Branching on symmetry in a 2-RDM bound: 4 electrons in 4 orbitals of the triplet O=C(Cl)[C]O

The triplet C₂HClO₂ (SMILES O=C(Cl)[C]O, with its heavy atoms numbered from the left). Bond lengths in Å: O1–C2 1.18; C2–C4 1.34; C4–O5 1.28. We keep 4 electrons in 4 localized ROHF/6-31G orbitals of the triplet, and freeze the other 42. Filled in the mean field: 1 = π(O1–C2). Half filled: 2 = sp(C4), 3 = p(O1) − p(C4) + p(O5). Empty: 4 = π*(O1–C2–C4).

H = Σ h_pq E_pq + ½ Σ (pq|rs)(E_pq E_rs − δ_qr E_ps), where E_pq = a_p†a_q + b_p†b_q, and a and b annihilate up and down electrons. Our bounds are for this finite model, defined by these rounded integrals, with h_pq = h_qp, (pq|rs) = (qp|rs) = (rs|pq) and all others zero. All energies are in millihartree.
h11 = −1757, h22 = −1433, h33 = −1411, h44 = −1262, h13 = 11, h14 = 4, h34 = −81
(11|11) = 565, (11|22) = 250, (11|33) = 331, (11|44) = 461, (22|22) = 583, (22|33) = 420, (22|44) = 355, (33|33) = 424, (33|44) = 392, (44|44) = 486
(12|12) = 2, (13|13) = 72, (14|14) = 113, (23|23) = 29, (24|24) = 17, (34|34) = 110
(11|13) = 81, (11|14) = 42, (11|34) = 121, (22|13) = −61, (22|14) = −18, (22|34) = −106, (33|13) = −32, (33|14) = −2, (33|34) = −58, (44|13) = −7, (44|14) = −38, (44|34) = 42
(12|23) = −5, (12|24) = 2, (13|14) = 74, (13|34) = 51, (14|34) = 7, (23|24) = −19

We want a narrow window on the energy E of the lowest triplet. Does symmetry help more than further positivity conditions? The variational 2-RDM (two-electron reduced density matrix) lower bound, or bootstrap, is a semidefinite program. Its unknowns are the one- and two-body moments (expectation values), and it minimizes ⟨H⟩ under conditions that the true state meets. The moments that it finds, the minimizer, need not be those of any state. They can be taken real, and averaged over spin rotations and the changes of orbitals' signs that leave H unchanged. For an open shell, averaging over rotations makes the program smaller but the bound weaker. We start with the sum rules ⟨N⟩ = 4, ⟨E_pq N⟩ = 4⟨E_pq⟩ and ⟨S²⟩ = 2, and with ⟨O†O⟩ ≥ 0 for every O that removes two electrons (the P condition), adds two (Q) or moves one (G). Our plan from the start is to branch on a symmetry. In the first step we compare that with some cheap conditions, and then we set a target for the gap. At each later step we try further conditions, going on to larger ones, up to a limit, if none gains much. We shortlist them by their results, and from that list keep the cheapest that meets the target, or else the cheapest that gains at least nine tenths as much as the best.

For orbital 1, say, n1 = E11, q1 = n1 − 1, S1 is its spin, and z1, s1 and d1 project on zero, single and double occupation. A configuration lists the number of electrons in each orbital. The upper bound comes from a trial state, here the lowest triplet eigenvector, at −4341.164. Its main configurations, with their weights rounded down, are 2110 95.8%, 1111 1.4%, 0112 1.3%, 0121 0.71%, 1120 0.60%, 2101 0.04%. Numbers are computed in floating point unless they are called proved. Proved bounds are rounded outwards. Unproved energies and gains can be off by 1 in their last digit, as we round them so that they add up. Working uses the printed numbers, an expectation value given without working uses the unrounded moments, and a 0 may be a small number rounded.

Step 1. P, Q and G give −4344.572, which leaves a gap of 3.408. We show a few of the moments, rounded, in units of 10⁻⁴. We mostly pick ones that differ a lot from the trial state's, or that a test below depends on.
moment | meaning | trial state | minimizer
d4 | π*(O1–C2–C4) doubly occupied | 130 | 271
s2 | sp(C4) singly occupied | 10000 | 9941
S1·S2 | spin correlation of π(O1–C2) and sp(C4) | 41 | 143
S2·S4 | spin correlation of sp(C4) and π*(O1–C2–C4) | 23 | 99
S3·S4 | spin correlation of orbital 3 and π*(O1–C2–C4) | −94 | −137
E41 | an electron from π(O1–C2) to π*(O1–C2–C4) | −219 | −208
E43 | an electron from orbital 3 to π*(O1–C2–C4) | 22 | 151
Against the trial state, the minimizer changes the terms of H that move no electrons by +8.22. Among the others, it saves most on moving an electron from π(O1–C2) to π*(O1–C2–C4) (−2.99), then an electron from orbital 3 to π*(O1–C2–C4) (−2.92), then a pair from π(O1–C2) to π*(O1–C2–C4) (−2.52).

To find the numbered tests, we scan thousands of simple inequalities at the minimizer, and pick a few that it breaks, favouring short ones with a large estimated gain.

(1) An odd number of electrons in orbital 3 leaves a net spin. With Y = q3 and T = S3 + 2 S4, Y + 2Tz is odd, so its square is at least 1, and averaging over rotations gives 3Y² + 4T² ≥ 3.
⟨Y²⟩ = ⟨1 − s3⟩ = 10000 − 9802 = 198
⟨T²⟩ = ⟨¾ s3 + 3 s4 + 4 S3·S4⟩ = ¾(9802) + 3(22) + 4(−137) = 6869.5
⟨3Y² + 4T² − 3⟩ = 3(198) + 4(6869.5) − 30000 = −1928, which is impossible. The trial state gives 1181. Mixing in 1928/3109 ≈ 62% of the trial state would repair it, so alone it can close at most that much of the gap.

Erdahl's T1 condition is ⟨O†O + OO†⟩ ≥ 0 for any sum O of products of three annihilators. The three-body terms cancel. T2 is like T1, but for products of a creator followed by two annihilators. T2′ extends T2 by letting each of its two squares add its own single annihilators, on any of the same orbitals, to O. Three sets in braces give the orbitals for each of O's three factors. Doublet or quartet limits O to that spin. We can ask that a few orbitals have a positive reduced density matrix, with only the electron numbers and spins that the other orbitals can complete. Its higher moments are new unknowns, shared with any other condition on those orbitals.
A condition's cost is its number of Lagrange multipliers: one for an equation or inequality, and r(r + 1)/2 for each spin block with r rows, which makes 424 for P, Q and G. Its least eigenvalue is that of its matrix at the current minimizer, in the moments' units, with a row for each distinct product of operators. Its gain is the rise in the bound when we add it and solve again. A density matrix has a row for each allowed state. Higher moments are chosen to make the least eigenvalue as large as possible, even where kept conditions share them.
To search for good orbitals for a type of condition, we estimate the gains of many choices, solve with up to three of the most promising, and list the best. Other candidates may just take the orbitals of a numbered test. In all we solve with 6 conditions, and list 5.
condition | cost | least eigenvalue | gain
(1) alone | 1 | – | 0.725
density matrix of {3,4} | 13 | −33 | 1.083
T1 on {1}{4}{1,2,3} | 18 | −118 | 1.206
T2′ on {4}†{3}{4} | 22 | −80 | 0.725
doublet T1 on {1}{1,4}{1,2,3} | 28 | −128 | 1.384

Now consider symmetry. Every term of H changes the number of electrons in {2} by an even amount, so an eigenstate can be taken to have a definite parity there, which is that of the number of singly occupied orbitals.
{2} is odd in the trial state, which requires −1 + s2 = 0. The minimizer has ⟨−1 + s2⟩ = −10000 + 9941 = −59, which shows that it mixes in the other parity.

We can add the density matrix of such a set with both parities, or branch: solve once with only its even states and once with only its odd ones, and take the lower of the two bounds.
orbitals | both parities | even | odd | gain
{2} | −4344.572 | −4080.018 | −4343.505 | 1.067
As planned, we branch on {2}, which gains less than the best of the conditions above, even though we put a low cap on their cost. Adding all of T1 instead would gain 3.238 at a cost of 220. The even branch is already above the trial state, so only the odd one needs more work, and its gap is 2.341. We set a target of 0.4. From now on, a density matrix keeps only the states that can occur in that branch.

Step 2.
moment | meaning | trial state | minimizer
z1 | π(O1–C2) empty | 201 | 275
S1·S2 | spin correlation of π(O1–C2) and sp(C4) | 41 | 156
S2·S4 | spin correlation of sp(C4) and π*(O1–C2–C4) | 23 | 104
E41 | an electron from π(O1–C2) to π*(O1–C2–C4) | −219 | −185
E41² | a pair from π(O1–C2) to π*(O1–C2–C4) | −2235 | −2488

The negative eigenvalues of the whole T1 matrix, over spin orbitals, add up to −1175 in those units, with most weight on products of the orbitals 134 (37%), 124 (27%), 234 (9%) and 123 (8%). Those of T2 add up to −4510, led by 1†13 (13%), 4†34 (12%), 4†14 (11%) and 1†12 (8%).

(2) While sp(C4) holds one electron, the other orbitals have spin ½ or 3/2, to make 1 in all. Then S2·S = ½(S² + S2² − (S − S2)²) is 1 or −½. So S2·S ≤ s2.
⟨S2·S⟩ = ⟨¾ s2 + S1·S2 + S2·S3 + S2·S4⟩ = ¾(10000) + 156 + 2464 + 104 = 10224
⟨s2 − S2·S⟩ = 10000 − 10224 = −224, which is impossible. The trial state gives 2.7.

(3) The spin of sp(C4) can couple to π(O1–C2) only while that holds one electron, and S1·S2 is −¾ in a singlet and ¼ in a triplet. So S1·S2 ≤ ¼ s1.
⟨¼ s1 − S1·S2⟩ = ¼(127) − 156 ≈ −124, which is impossible. The trial state gives 11.4.

Braces limit O to some orbitals.
We solve with 13 conditions, and list 9.
condition | cost | least eigenvalue | gain
(2) alone | 1 | – | 0.868
T1 on {1,2} | 3 | 0 | 0.000
(2) for every choice of orbitals | 4 | – | 0.868
doublet T1 on {2}{4}{1,4} | 6 | −147 | 0.757
T2 on {2}†{1,4}{1,4} | 11 | −153 | 0.824
T1 on {2}{1,4}{1,4} | 11 | −153 | 0.824
(3) for every choice of orbitals | 12 | – | 0.702
doublet T1 on {1}{1,4}{1,2,3} | 28 | −147 | 0.949
density matrix of {1,3,4} | 37 | −39 | 2.015
We keep the density matrix of {1,3,4}, and the gap falls to 0.326.

That meets the target. Without branching, the same addition and the density matrix of {2} with both parities would leave 0.326. For comparison, the odd branch would leave 0.170 with all of T1 at a cost of 220, or 0.000 with all of T2′ at a cost of 2928.

For the member of the multiplet with Sz = S, which S₊ annihilates, instead of the average over rotations, P, Q and G alone would cost 1156 and leave an energy gap of 0.000.

For the conditions that we kept, the Lagrange multipliers write H as a constant plus terms with nonnegative expectation values (a sum-of-squares certificate, too long to print). Rounding them and the trial state, checking in exact arithmetic and rounding the result outwards proves that the even branch is at least −4080.019, and that −4341.491 ≤ E ≤ −4341.164.
Evaluating the certificate in the trial state shows where the remaining gap is, rounded so as to add up: 0.075 in P, 0.025 in Q, 0.164 in G and 0.062 in the density matrix of {1,3,4}. The other condition has under 0.001.